The spinless Salpeter equation for a particle of mass 1 in a logarithmically softened charge

In the continuum in three dimensions (ħ = c = 1), H = √(p² + 1) + V(r), with V = −0.2 ln(1 + 1/r). Bound the lowest level E for ℓ = 0, 1 and 2. Gaps are relative to the binding energy below 1.

Bounds are rounded outwards (lower ones down, upper ones up); those from the best φ have an extra margin of 10⁻⁸. Gaps and other percentages come from the printed numbers.

Two local substitutes for the root give lower bounds. One is Herbst's inequality, which in the sector ℓ is |p| ≥ C/r with C = 2Γ(ℓ/2 + 1)²/Γ(ℓ/2 + ½)². It's applied after √(p² + 1) ≥ s|p| + √(1 − s²) for any s in [0, 1]. The other uses that the square root is operator monotone: for any φ(r), 1 + p² ≥ M = 1 + φ′ + (2ℓ + 2)φ/r − φ², so H ≥ V + √M if M ≥ 0. From above, the root lies below each tangent (1 + p² + μ²)/(2μ), which gives a Schrödinger operator, and Ritz's method can take it exactly in momentum space. All bounds are proved in interval arithmetic. Brackets show the gap to the best bound on the other side.

For ℓ = 0, where the binding energy is about 0.0160 (uncertified):
- With C = 2/π and s = 0.23, V + 0.23C/r ≥ −0.00879, with its minimum at r ≈ 2.7, and the mass adds about 0.97319, so E ≥ 0.9644 (123%).
- φ = 0.17 gives M = 0.34/r + 0.9711 and E ≥ 0.9828 (7.8%), tightest at r ≈ 5.0.
- φ = 0.0745 + 0.10366r/(1 + r) gives M = 0.149/r + 0.99444975 + 0.31098/(1 + r) − 0.01544534r/(1 + r) − 0.10366r/(1 + r)² − 0.0107453956r²/(1 + r)² and E ≥ 0.983997 (0.34%), tightest at r ≈ 20.
- The best φ solves a Klein–Gordon problem: a validated node count shows 1 + p² ≥ max(0.984037 − V, 0)², so E ≥ 0.984037 (0.090%).
- The nonrelativistic tangent μ = 1 adds 1 to the level of p²/2 + V, at most −0.0156704, so E ≤ 0.984330 (1.8%).
- The tangent μ = 1.013 adds about 1.0000834 to the level of p²/2.026 + V, at most −0.0158381, so E ≤ 0.984246 (1.3%).
- The radial function e^(−0.17r) has ⟨V⟩ ≈ −0.0300107 and ⟨p²⟩ = 0.0289, so Jensen's inequality would put its kinetic term below 1.0143471. Its momentum density, ∝ p²/(p² + 0.0289)⁴, gives about 1.0140784, so E ≤ 0.984068 (0.19%).
- Polynomials of 4, 6 and 8 terms times e^(−0.25r) give E ≤ 0.98405182, 0.98405138 and 0.98405137 (1.8 s).
So 0.984037 ≤ E ≤ 0.98405137, a gap of 0.090%. The last Ritz step gained under 0.1% of that.

For ℓ = 1, where the binding energy is about 0.00473 (uncertified):
- With C = π/2 and s = 0.12, V + 0.12C/r ≥ −0.000345, with its minimum at r ≈ 16, and the mass adds about 0.992774, so E ≥ 0.99242 (60%).
- φ = 0.096 gives M = 0.384/r + 0.990784 and E ≥ 0.995220 (1.1%), tightest at r ≈ 22.
- φ = 0.0473 + 0.049827r/(1 + r) gives M = 0.1892/r + 0.99776271 + 0.249135/(1 + r) − 0.0047136342r/(1 + r) − 0.049827r/(1 + r)² − 0.002482729929r²/(1 + r)² and E ≥ 0.99527198 (0.020%), tightest at r ≈ 16 and ∞.
- The best φ gives E ≥ 0.99527279 (0.0027%).
- The nonrelativistic tangent μ = 1 adds 1 to the level of p²/2 + V, at most −0.004705063, so E ≤ 0.99529494 (0.47%).
- The tangent μ = 1.0045 adds about 1.000010080 to the level of p²/2.009 + V, at most −0.004725048, so E ≤ 0.99528504 (0.26%).
- The radial function r e^(−0.095r) has ⟨V⟩ ≈ −0.009216197 and ⟨p²⟩ = 0.009025, so Jensen's inequality would put its kinetic term below 1.004502365. Its momentum density, ∝ p⁴/(p² + 0.009025)⁶, gives about 1.004489470, so E ≤ 0.99527328 (0.010%).
- Polynomials of 4, 6 and 8 terms times r e^(−0.1r) give E ≤ 0.9952729343, 0.9952729211 and 0.9952729200 (1.9 s).
So 0.99527279 ≤ E ≤ 0.9952729200, a gap of 0.0027%. The last Ritz step gained 0.85% of that.

For ℓ = 2, where the binding energy is about 0.00217 (uncertified):
- With C = 8/π and s = 0.077, V + 0.077C/r ≥ −0.000039, with its minimum at r ≈ 50, and the mass adds about 0.997031, so E ≥ 0.99699 (39%).
- φ = 0.0654 gives M = 0.3924/r + 0.99572284 and E ≥ 0.9978231 (0.33%), tightest at r ≈ 47.
- φ = 0.065824 − 0.02996r/(4 + r²) gives M = 0.394944/r + 0.995667201024 − 0.20972/(4 + r²) + 0.00394417408r/(4 + r²) + 0.0590223984r²/(4 + r²)² and E ≥ 0.997830178 (0.0046%), tightest at r ≈ 48.
- The best φ gives E ≥ 0.9978302641 (0.00063%).
- The nonrelativistic tangent μ = 1 adds 1 to the level of p²/2 + V, at most −0.0021657460, so E ≤ 0.997834254 (0.18%).
- The tangent μ = 1.0021 adds about 1.0000022004 to the level of p²/2.0042 + V, at most −0.0021701810, so E ≤ 0.997832020 (0.081%).
- The radial function r² e^(−0.065r) has ⟨V⟩ ≈ −0.0042781828 and ⟨p²⟩ = 0.004225, so Jensen's inequality would put its kinetic term below 1.0021102734. Its momentum density, ∝ p⁶/(p² + 0.004225)⁸, gives about 1.0021085139, so E ≤ 0.997830332 (0.0031%).
- Polynomials of 4, 6 and 8 terms times r² e^(−0.06r) give E ≤ 0.99783028084, 0.99783027816 and 0.99783027786 (2.1 s).
So 0.9978302641 ≤ E ≤ 0.99783027786, a gap of 0.00063%. The last Ritz step gained 2.2% of that.

The step from ℓ = 0 to ℓ = 1 is therefore between 0.011221 and 0.011236.